Extending a lower bound as orbitals are added: 2 electrons in 5 orbitals of carbodiimide with its N1–C and C–N3 bonds stretched to 1.90 Å

Carbodiimide (CH₂N₂, SMILES N=C=N, with its heavy atoms numbered from the left), with its N1–C and C–N3 bonds stretched from 1.20 to 1.90 Å. We keep 2 electrons in 5 localized RHF/6-31G* orbitals, and freeze the other 20. Filled in the mean field: 1 = σ(N1–C–N3). Empty: 2 = σ*(N1–C), 3 = σ*(C–N3), 4 = p(C), 5 = pz(C).

Let a_p and b_p remove an up and a down electron from orbital p, and E_pq = a_p†a_q + b_p†b_q. Then H = Σ h_pq E_pq + ½ Σ (pq|rs) (E_pq E_rs − δ_qr E_ps) is defined by these rounded integrals, with h_pq = h_qp and (pq|rs) = (qp|rs) = (rs|pq). Any others are set to zero. That can drop small repulsion integrals, apart from their mean field, which we add to h. With that and the rounding, this H is only a model of the active space. Energies are in millihartree.
h11 = −934, h22 = −485, h33 = −485, h44 = −770, h55 = −831, h12 = 60, h13 = 60, h14 = 10, h23 = 30, h24 = 63, h25 = −6, h34 = 63, h35 = 6
(11|11) = 462, (11|22) = 376, (11|33) = 376, (11|44) = 453, (11|55) = 452, (22|22) = 642, (22|33) = 208, (22|44) = 362, (22|55) = 347, (33|33) = 642, (33|44) = 362, (33|55) = 347, (44|44) = 560, (44|55) = 507, (55|55) = 566
(12|12) = 92, (13|13) = 92, (14|14) = 19, (15|15) = 19, (23|23) = 8, (24|24) = 15, (25|25) = 13, (34|34) = 15, (35|35) = 13, (45|45) = 27
(11|12) = −60, (11|13) = −60, (11|14) = −10, (11|23) = 27, (11|24) = 13, (11|25) = −3, (11|34) = 13, (11|35) = 3, (22|12) = 103, (22|13) = −69, (22|14) = −7, (22|23) = −2, (22|24) = 19, (22|25) = −7, (22|34) = 4, (22|35) = −2, (22|45) = 5, (33|12) = −69, (33|13) = 103, (33|14) = −7, (33|23) = −2, (33|24) = 4, (33|25) = 2, (33|34) = 19, (33|35) = 7, (33|45) = −5, (44|12) = −75, (44|13) = −75, (44|14) = −11, (44|23) = 30, (44|24) = 14, (44|25) = −3, (44|34) = 14, (44|35) = 3, (55|12) = −83, (55|13) = −83, (55|14) = −10, (55|23) = 32, (55|24) = 13, (55|25) = −5, (55|34) = 13, (55|35) = 5
(12|13) = 13, (12|14) = 2, (12|23) = −20, (12|24) = 3, (12|25) = −2, (12|34) = −6, (12|35) = −2, (12|45) = 2, (13|14) = 2, (13|23) = −20, (13|24) = −6, (13|25) = 2, (13|34) = 3, (13|35) = 2, (13|45) = −2, (14|24) = −8, (14|34) = −8, (15|25) = −9, (15|35) = −9

We have numbered the empty orbitals roughly in order of falling occupation, from a preliminary diagonalization of the whole active space. We begin with orbitals 1 to 3, dropping every term of H that has another, and then bring back the others one at a time. H, E₀, the operators and the sums over orbitals always refer to the orbitals kept so far.

E₀ is the lowest energy of this finite-basis H for 2 electrons with total spin 0. ⟨H⟩ is linear in the moments γ_pq = ⟨E_pq⟩ and Γ(pq|rs) = ⟨E_pq E_rs⟩ − δ_qr γ_ps, the spin-free one- and two-electron reduced density matrices (RDMs). As H is real, we can take the state to be real, with γ_pq = γ_qp and Γ(pq|rs) = Γ(rs|pq) = Γ(qp|sr). Minimizing ⟨H⟩ over all values of the moments that meet a chosen set of necessary conditions is a semidefinite program, and gives a lower bound (the variational 2-RDM method, or bootstrap).

Our operators are the excitations E_pq, the triplet excitations M_pq = √6 b_p†a_q, the singlet pairs S_pq = b_q a_p + b_p a_q, the triplet pairs T_pq = √6 a_q a_p, the hole pairs S† and T†, and c_p = √2 a_p and c†. The square roots only clear fractions. Averaging a state over all directions of its spin leaves γ and Γ unchanged, so we always do so, for trial states too. Then γ and Γ determine the averages of our operators' products. Normal ordering gives
⟨S_pq†S_rs⟩ = Γ(pr|qs) + Γ(ps|qr)
⟨T_pq†T_rs⟩ = Γ(pr|qs) − Γ(ps|qr)

The N-representability conditions that we impose are:
- Sum rules, two for the number of electrons and one for the total spin: Σ γ_pp = 2, Σ_r Γ(pq|rr) = γ_pq and Σ_r Γ(pr|rq) = γ_pq.
- Box bounds: 0 ≤ γ_pp ≤ 2, 0 ≤ Γ(pp|qq) ≤ 4, and any other γ is within ±1 and Γ within ±2.
- ⟨A†A⟩ ≥ 0 for each single operator A above.
- The square O†O has ⟨O†O⟩ ≥ 0 for every real combination O of the operators in a chosen basis, so that their moment matrix ⟨A†B⟩ is positive semidefinite. It has a block for each type of operator, and the constant 1 counts as type E. Complete blocks give the P (S, T), Q (S†, T†) and G (E, M) conditions. With only two electrons, P alone would already be exact.

This H is small enough to diagonalize, so we do that first. To make a trial state, we take the main kets of the exact lowest state, and optimize and round their amplitudes. This trial state, which we don't normalize, gives an upper bound. In its kets, pq creates the singlet pair a_p†b_q† + a_q†b_p†, and pp creates a_p†b_p†.
ψ = 500|11⟩ − 44|22⟩ − 44|33⟩ + 11|12⟩ + 11|13⟩ − 5|23⟩
Its energy is U ≈ −1422.611, and its correlation energy, counted from its first ket, is 16.6. The orbitals hold 1.97, 0.02 and 0.02 electrons, each rounded separately. By the gap we mean U minus the lower bound, and by a gain or loss a rise or fall of the lower bound. We also solve with complete blocks beforehand, and use that bound and E₀ to judge our progress and decide when to stop.

We start with these operators in the basis:
Complete blocks: E, M, S†, T†
The bound is then −1433.56.

At each step we look for single operators or small groups that would rule out the current minimizer, and shortlist them, mainly by cheap estimates that use ψ. We try each candidate by solving again, and keep the one that raises the bound most per operator. Those that we show or work through are picked afterwards: the winner, and a sample that favours large gains and violations. Choices are made before rounding, and ties or very near ties are broken arbitrarily. Gains, losses and computed bounds follow from the rounded gaps, so a very small gain or loss shows as zero. Moments, matrix entries, weights and other diagnostics are each rounded from unrounded values, so they can disagree in the last digits, or show as zero when small. Numbers are computed in floating point unless they are called proved. Proved bounds are rounded outwards, and the windows between them come from the printed numbers, as do percentages. By the minimizer we mean the optimal moments, taken near their analytic centre if they aren't unique.

The dual solution is a certificate: it writes ⟨H⟩ as the bound plus nonnegative terms, such as weighted squares. A term's slack is its value in ψ, so the slacks add up to the gap and show where the bound, or ψ, falls short. In a tight certificate, an operator's square can therefore have a large weight only if the operator nearly annihilates ψ. A certificate's split into squares isn't unique, so squares that we quote in different places can come from different splits.

Step 1. The gap is 10.95. We try 8 candidates, and show 6.
Terms with most slack, taking at most one from each block: the square of E33 + 0.5 E11 − 0.36 E12 − 1 + … with weight 410 has 6.8; the square of M12 − M13 − 0.14 M21 + 0.14 M31 + … with weight 33 has 1.6.
(a) The minimizer has Γ(12|12) = −0.28 (−0.17 in ψ; coefficient 92 in ⟨H⟩, counting every term with this moment), Γ(22|22) = 0.001 (0.015 in ψ) and Γ(11|11) = 1.89. For O = S22 + 0.1 S11,
⟨O†O⟩ = 2Γ(22|22) + 0.02Γ(11|11) + 0.4Γ(12|12) = 0.002 + 0.038 − 0.112 = −0.072, against 0.0006 in ψ.
Adding S11 and S22 gains 8.28.
(b) The minimizer has Γ(13|13) = −0.28 (−0.17 in ψ; coefficient 92 in ⟨H⟩) and Γ(33|33) = 0.001 (0.015 in ψ). For O = S33 + 0.1 S11,
⟨O†O⟩ = 2Γ(33|33) + 0.02Γ(11|11) + 0.4Γ(13|13) = 0.002 + 0.038 − 0.112 = −0.072, against 0.0006 in ψ.
Adding S11 and S33 gains 8.28.
Gains from other candidates: S11, S22 and S33 → 10.61; S12 and S22 → 1.30; S12 and S33 → 0.04; S13 and S22 → 0.04.
We keep S11 and S22. To see why S22 and S11 go together, note that S22|22⟩ = S11|11⟩. These kets have amplitudes −44 and 500 in ψ, so they cancel in S22 + 0.088 S11. Its square averages to 0 in ψ, against 0.030 for S22 alone. The new certificate has S11 in the square of S22 + 0.09 S11, with weight 212, and its cross terms with S11 supply 79 of the coefficient 92 of Γ(12|12) in ⟨H⟩.

Step 2. The gap is 2.667. We try 4 candidates, and show 3.
Terms with most slack: the square of E13 + 0.77 E33 + 0.42 E12 − 0.5 + … with weight 96 has 1.6; the square of M13 + 0.37 M23 − 0.33 M33 − 0.1 M31 + … with weight 114 has 1.0.
(a) The minimizer has Γ(12|32) = 0.008 (−0.004 in ψ; coefficient −40 in ⟨H⟩), Γ(11|11) = 1.91, Γ(11|13) = 0.06, Γ(11|33) = 0.009, Γ(12|12) = −0.177, Γ(13|31) = 0.009 and Γ(22|22) = 0.016. For O = S22 − 0.8 S13 + 0.1 S11,
⟨O†O⟩ = 2Γ(22|22) + 0.64[Γ(11|33) + Γ(13|31)] + 0.02Γ(11|11) − 3.2Γ(12|32) + 0.4Γ(12|12) − 0.32Γ(11|13) = 0.032 + 0.012 + 0.038 − 0.026 − 0.071 − 0.019 = −0.034, against 0.0001 in ψ.
Adding S13 gains 0.457.
(b) The minimizer has Γ(23|23) = −0.002 (0.015 in ψ; coefficient 8 in ⟨H⟩), Γ(13|13) = −0.22 (−0.17 in ψ; coefficient 92 in ⟨H⟩) and Γ(33|33) = 0.008 (0.015 in ψ). For O = S33 + 0.7 S22 + 0.2 S11,
⟨O†O⟩ = 2Γ(33|33) + 0.98Γ(22|22) + 0.08Γ(11|11) + 2.8Γ(23|23) + 0.8Γ(13|13) + 0.56Γ(12|12) = 0.016 + 0.016 + 0.153 − 0.006 − 0.176 − 0.099 = −0.096, against 0.010 in ψ.
Adding S33 gains 2.332.
Gains from other candidates: S12 → 2.322.
We keep S33, which takes a singlet pair from σ*(C–N3). Note that S33|33⟩ = S11|11⟩. These kets have amplitudes −44 and 500 in ψ, so they cancel in S33 + 0.088 S11. Its square averages to 0 in ψ, against 0.030 for S33 alone. The new certificate has S33 in the square of S33 + 0.38 S22 + 0.12 S11, with weight 122, and its cross terms with S33 supply 60 of the coefficient 92 of Γ(13|13) in ⟨H⟩.

With 3 operators added, the gap is 0.335. We stop here, and accept this gap against the 0.003 that complete blocks would leave. We try removing each operator in turn, and drop 20 that add little. We keep these, with a gap of 0.335:
Block M: all but M22
Block S: S11, S22, S33

The sum-of-squares certificate for the conditions that we chose, rounded to rational numbers and verified in exact arithmetic, proves E₀ ≥ −1422.946.

With the trial state, we have proved −1422.946 ≤ E₀ ≤ −1422.611, a window of 0.335, or 2.0% of ψ's correlation energy. Our earlier diagonalization gave E₀ ≈ −1422.614, so the lower bound is off by 0.332 and the upper by 0.003.

Now bring back orbital 4, p(C). That can lower E₀, so the last lower bound need not hold.

As before, we first diagonalize H, solve with complete blocks, and make a trial state:
ψ = 200|11⟩ − 18|22⟩ − 18|33⟩ − 9|44⟩ + 5|12⟩ + 5|13⟩ − 3|14⟩ − 3|23⟩ + 3|24⟩ + 3|34⟩
Its energy is U ≈ −1423.766, and its correlation energy, counted from its first ket, is 17.8. The orbitals hold 1.96, 0.02, 0.02 and 0.01 electrons, each rounded separately.

With the basis that we have, the bound is −3140.

No operator in the basis acts on the new orbital yet. So for as long as box bounds account for over 30% of the gap, we try whole classes of operators that do, and keep the class that gains most per operator if it closes at least a fifth of the gap. The gap is 1716.
Terms with most slack: 234(2 + Γ(12|22)) has 467; 154(1 + γ24) has 153; 154(1 + γ34) has 153.
The off-diagonal moments that lower the minimizer's energy most, relative to ψ, are Γ(12|22) = −2 (0.00 in ψ; coefficient 206 in ⟨H⟩), Γ(12|44) = 2 (0.00 in ψ; coefficient −150 in ⟨H⟩), Γ(13|44) = 1.00 (0.00 in ψ; coefficient −150 in ⟨H⟩) and γ24 = −1 (−0.01 in ψ; coefficient 126 in ⟨H⟩).
add | gain
E14, E24, E34 | 283
E14, E24, E34, E41, E42, E43, E44 | 582
E41, E42, E43 | 330
M14, M24, M34 | 957
M14, M24, M34, M41, M42, M43, M44 | 1693
M41, M42, M43 | 769
S14, S24, S34, S44 | 1091
S14†, S24†, S34†, S44† | 597
T14, T24, T34 | 60
T14†, T24†, T34† | 30
We keep M14, M24 and M34.

The gap is 759.
Off the diagonal, the energy is lowered most by Γ(12|22) = −1.78 (0.00 in ψ; coefficient 206 in ⟨H⟩), Γ(12|44) = 1.54 (0.00 in ψ; coefficient −150 in ⟨H⟩), Γ(13|44) = 1.11 (0.00 in ψ; coefficient −150 in ⟨H⟩) and γ34 = −1 (−0.01 in ψ; coefficient 126 in ⟨H⟩).
add | gain
E14, E24, E34 | 32
E14, E24, E34, E41, E42, E43, E44 | 358
E41, E42, E43 | 171
M41, M42, M43 | 477
M41, M42, M43, M44 | 736
S14, S24, S34, S44 | 535
S14†, S24†, S34†, S44† | 227
T14, T24, T34 | 76
T14†, T24†, T34† | 57
We keep M41, M42, M43 and M44.

In tables, O combines the new operators, and perhaps some already in the basis, so that its square has a negative average at the minimizer.

Step 1. The gap is 22.95. We try 22 candidates, and show 10.
Terms with most slack: the square of M23 + M32 + 0.69 M12 + 0.69 M13 + … with weight 22 has 9; the square of S22 + S33 + 0.29 S11 with weight 96 has 4.3.
add | O | ⟨O†O⟩ | in ψ | gain
E12, E13, E22 | E12 + E13 + E22 | −0.71 | 0.078 | 10.34
E12, E32, E44 | E12 − 0.8 E32 − 0.8 E44 | −1.3 | 0.04 | 15.30
E13, E23 | E13 − 0.8 E23 | −0.20 | 0.032 | 4.38
E13, E23, E44 | E13 − 0.8 E23 − 0.8 E44 | −1.3 | 0.04 | 15.30
S12 | S12 + S22 | −1.0 | 0.02 | 21.53
S13 | S13 + S33 | −1.0 | 0.02 | 21.53
S44 | S22 + 0.7 S44 + 0.3 S11 | −0.55 | 0.12 | 11.27
T12, T13 | T12 − T13 | −1.5 | 0 | 16.83
T12, T23 | T12 − T23 | −1.5 | 0 | 14.82
T14, T34 | T14 − T34 | −1.5 | 0 | 14.82
We keep S12, which takes a singlet pair from σ(N1–C–N3) and σ*(N1–C). Since S12 takes an electron from the nearly empty σ*(N1–C), it nearly annihilates ψ, and its square averages to only 0.0024 there. The new certificate has S12 in the square of S12 + 0.77 S22 + 0.04 S11 − 0.03 S33, with weight 82, and its cross terms with S12 supply −11 of the coefficient −40 of Γ(13|23) in ⟨H⟩.

Step 2. The gap is 1.419. We try 22 candidates, and show 6.
Off the diagonal, the energy is lowered most by Γ(14|14) = −0.15 (−0.09 in ψ; coefficient 19 in ⟨H⟩), Γ(13|33) = −0.008 (−0.004 in ψ; coefficient 206 in ⟨H⟩), Γ(13|44) = 0.003 (0.000 in ψ; coefficient −150 in ⟨H⟩) and Γ(12|12) = −0.181 (−0.176 in ψ; coefficient 92 in ⟨H⟩).
add | O | ⟨O†O⟩ | in ψ | gain
E22, E32, E34 | E34 + 0.8 E32 − 0.4 E22 | −0.0032 | 0.013 | 0.009
S13 | S13 + 0.4 S33 | −0.0066 | 0.00047 | 0.429
S14 | S12 + S14 | −0.015 | 0.0004 | 0.357
S34 | S22 + 0.8 S34 + 0.1 S11 | −0.026 | 0.0019 | 0.507
S44 | S44 + 0.8 S33 + 0.15 S11 | −0.041 | 0.0043 | 0.451
T23, T34 | T23 + T34 | −0.038 | 0 | 0.325
We keep S34, which takes a singlet pair from σ*(C–N3) and p(C). Since S34 takes an electron from the nearly empty p(C), it nearly annihilates ψ, and its square averages to only 0.0009 there. The new certificate has S34 in the square of S12 + 0.82 S22 + 0.79 S33 + 0.17 S34 + …, with weight 91.

Step 3. The gap is 0.912. We try 23 candidates, and show 6.
Terms with most slack: the square of M14 + 0.81 M34 + 0.75 M12 + 0.63 M32 + … with weight 22 has 0.43.
Off the diagonal, the energy is lowered most by Γ(12|12) = −0.185 (−0.176 in ψ; coefficient 92 in ⟨H⟩), γ13 = 0.037 (0.043 in ψ; coefficient 120 in ⟨H⟩), Γ(14|14) = −0.13 (−0.09 in ψ; coefficient 19 in ⟨H⟩) and Γ(13|33) = −0.0062 (−0.0044 in ψ; coefficient 206 in ⟨H⟩).
add | O | ⟨O†O⟩ | in ψ | gain
S24 | S33 + 0.9 S24 + 0.1 S11 | −0.030 | 0.0022 | 0.392
S44 | S44 + 0.9 S22 + 0.1 S11 | −0.046 | 0.0026 | 0.564
T12, T13, T14 | T12 + T14 + 0.6 T13 | −0.049 | 0 | 0.394
T12, T14 | T12 + T14 | −0.033 | 0 | 0.267
T12, T34 | T12 + T34 | −0.0085 | 0 | 0.005
T14, T34 | T14 + T34 | −0.0068 | 0 | 0.018
We keep S44, which takes a singlet pair from p(C).

With 10 operators added, the gap is 0.348. We stop here, and accept this gap against the 0.008 that complete blocks would leave. We try removing each operator in turn, but drop none.

The sum-of-squares certificate for the conditions that we chose, rounded to rational numbers and verified in exact arithmetic, proves E₀ ≥ −1424.114.

With the trial state, we have proved −1424.114 ≤ E₀ ≤ −1423.765, a window of 0.349, or 2.0% of ψ's correlation energy. Our earlier diagonalization gave E₀ ≈ −1423.774, so the lower bound is off by 0.340 and the upper by 0.009.

Now bring back orbital 5, pz(C).

As before, we first diagonalize H, solve with complete blocks, and make a trial state:
ψ = 200|11⟩ − 18|22⟩ − 18|33⟩ − 9|44⟩ − 9|55⟩ + 4|12⟩ + 4|13⟩ − 3|23⟩ + 3|24⟩ + 3|34⟩
Its energy is U ≈ −1424.332, and its correlation energy, counted from its first ket, is 18.3. The orbitals hold 1.96, 0.02, 0.02, 0.00 and 0.00 electrons.

With the basis that we have, the bound is −2163.

The gap is 739.
Slack in each block or other part of the certificate, leaving out any that rounds to zero: box bounds 731, single operators 1, M 6, S 1.
Terms with most slack: 39(2 − Γ(22|23)) has 79; 36(2 − Γ(12|23)) has 72.
Off the diagonal, the energy is lowered most by Γ(13|55) = 1.27 (0.00 in ψ; coefficient −166 in ⟨H⟩), Γ(23|55) = −2 (0.00 in ψ; coefficient 64 in ⟨H⟩), Γ(12|23) = 2 (0.00 in ψ; coefficient −40 in ⟨H⟩) and Γ(22|24) = −1.89 (0.00 in ψ; coefficient 38 in ⟨H⟩).
add | gain
E15, E25, E35, E45 | 199
E15, E25, E35, E45, E51, E52, E53, E54, E55 | 401
E51, E52, E53, E54 | 191
M15, M25, M35, M45 | 368
M15, M25, M35, M45, M51, M52, M53, M54, M55 | 733
M51, M52, M53, M54 | 314
S15, S25, S35, S45, S55 | 431
S15†, S25†, S35†, S45†, S55† | 102
T15, T25, T35, T45 | 103
T15†, T25†, T35†, T45† | 20
We keep M15, M25, M35 and M45.

The gap is 371.
Slack by part: box bounds 350, M 18, S 3.
Off the diagonal, the energy is lowered most by Γ(13|55) = 1.17 (0.00 in ψ; coefficient −166 in ⟨H⟩), Γ(12|23) = 2 (0.00 in ψ; coefficient −40 in ⟨H⟩), Γ(12|55) = 0.42 (0.00 in ψ; coefficient −166 in ⟨H⟩) and Γ(45|45) = −2 (0.00 in ψ; coefficient 27 in ⟨H⟩).
add | gain
E15, E25, E35, E45 | 60
E15, E25, E35, E45, E51, E52, E53, E54, E55 | 262
E51, E52, E53, E54 | 69
M51, M52, M53, M54 | 242
M51, M52, M53, M54, M55 | 365
S15, S25, S35, S45, S55 | 260
S15†, S25†, S35†, S45†, S55† | 26
T15, T25, T35, T45 | 106
T15†, T25†, T35†, T45† | 15
We keep M51, M52, M53, M54 and M55.

Step 1. The gap is 5.79. We try 24 candidates, and show 9.
Slack by part: single operators 0.1, M 5.2, S 0.5.
Terms with most slack: the square of M35 + 0.82 M15 + 0.54 M33 − 0.46 M54 + … with weight 16 has 1.4; the square of S33 + 0.6 S22 + 0.37 S12 + 0.18 S11 + … with weight 94 has 0.5.
(a) The minimizer has Γ(45|45) = −0.08 (0.00 in ψ; coefficient 27 in ⟨H⟩), Γ(15|15) = −0.29 (−0.09 in ψ; coefficient 19 in ⟨H⟩), Γ(14|14) = −0.18 (−0.09 in ψ; coefficient 19 in ⟨H⟩), Γ(11|11) = 1.58, Γ(44|44) = 0.03 and Γ(55|55) = 0.08. For O = S44 + 0.9 S55 + 0.3 S11,
⟨O†O⟩ = 2Γ(44|44) + 1.62Γ(55|55) + 0.18Γ(11|11) + 3.6Γ(45|45) + 1.2Γ(14|14) + 1.08Γ(15|15) = 0.06 + 0.13 + 0.28 − 0.29 − 0.22 − 0.31 = −0.35, against 0.18 in ψ.
Adding S55 gains 4.42.
(b) The minimizer has Γ(13|33) = −0.13 (0.00 in ψ; coefficient 206 in ⟨H⟩), Γ(11|33) = 0, Γ(13|31) = 0 and Γ(33|33) = 0.02. For O = S13 + 0.9 S33,
⟨O†O⟩ = [Γ(11|33) + Γ(13|31)] + 1.62Γ(33|33) + 3.6Γ(13|33) = 0.00 + 0.03 − 0.47 = −0.44, against 0.015 in ψ.
Adding S13 gains 4.20.
(c) The minimizer has Γ(12|55) = 0.22 (0.00 in ψ; coefficient −166 in ⟨H⟩), Γ(15|52) = −0.16 (0.00 in ψ; coefficient −18 in ⟨H⟩), Γ(11|55) = 0, Γ(15|51) = 0, Γ(22|55) = 0 and Γ(25|52) = 0. For O = T15 − T25,
⟨O†O⟩ = [Γ(11|55) − Γ(15|51)] + [Γ(22|55) − Γ(25|52)] − 2[Γ(12|55) − Γ(15|52)] = 0.00 + 0.00 − 0.76 = −0.76, against 0 in ψ.
Adding T15 and T25 gains 2.97.
Gains from other candidates: E12, E13 and E55 → 1.60; S14 → 1.88; S15 → 1.48; S24 → 1.55; T12 and T13 → 1.38; T13 and T35 → 1.03.
We keep S55, which takes a singlet pair from pz(C).

Step 2. The gap is 1.371. We try 24 candidates, and show 6.
Slack by part: box bounds 0.04, single operators 0.05, M 1.21, S 0.07.
Terms with most slack: the square of M11 + 0.98 M12 + 0.94 M44 + 0.65 M33 + … with weight 11 has 0.40.
add | O | ⟨O†O⟩ | in ψ | gain
E12, E35, E55 | E12 − 0.7 E55 − 0.6 E35 | −0.023 | 0.024 | 0.043
S13 | S13 + 0.7 S33 | −0.045 | 0.0072 | 0.871
S24 | S24 + S33 + 0.1 S11 | −0.051 | 0.0024 | 0.653
S45 | S45 − 0.7 S12 − 0.6 S55 | −0.018 | 0.0007 | 0.132
T23, T25 | T23 − T25 | −0.089 | 0 | 0.324
T34, T45 | T34 + T45 | −0.041 | 0 | 0.126
We keep S13, which takes a singlet pair from σ(N1–C–N3) and σ*(C–N3). The new certificate has S13 in the square of S13 + 0.42 S33 + 0.12 S34 + 0.1 S12 + …, with weight 131, and its cross terms with S13 supply 27 of the coefficient 54 of Γ(11|23) in ⟨H⟩.

With 11 operators added, the gap is 0.500. We stop here, and accept this gap against the 0.099 that complete blocks would leave. We try removing each operator in turn, but drop none.

The sum-of-squares certificate for the conditions that we chose, rounded to rational numbers and verified in exact arithmetic, proves E₀ ≥ −1424.833. These are some of its main squares:
weight | operator | slack
204 | S22 + 0.48 S12 + 0.09 S11 − 0.08 S13 + … | 0.001
134 | S33 + 0.42 S13 + 0.2 S44 − 0.15 S12 + … | <0.0001
110 | M33 + 0.69 M44 + 0.67 M55 + 0.66 M11 + … | 0.05
58 | M13 + 0.25 M12 + 0.18 M44 + 0.13 M55 + … | 0.02
28 | M11 + 0.89 M55 + 0.87 M44 − 0.47 M12 + … | 0.05
Note that S22|22⟩ = S11|11⟩. These kets have amplitudes −18 and 200 in ψ, so they cancel in S22 + 0.09 S11. Its square averages to 0 in ψ, against 0.032 for S22 alone.

With the trial state, we have proved −1424.833 ≤ E₀ ≤ −1424.332, a window of 0.501, or 2.7% of ψ's correlation energy. Our earlier diagonalization gave E₀ ≈ −1424.431, so the lower bound is off by 0.402 and the upper by 0.099.

Here is a summary, with the gaps that complete blocks would leave, alone and with the T1 and T2 conditions (⟨O†O + OO†⟩ ≥ 0 for every cubic O):
orbitals | operators kept | gap | with P, Q and G | with T1 and T2 too
3 | 11 | 0.335 | 0.003 | 0.003
4 | 21 | 0.348 | 0.008 | 0.008
5 | 32 | 0.500 | 0.099 | 0.099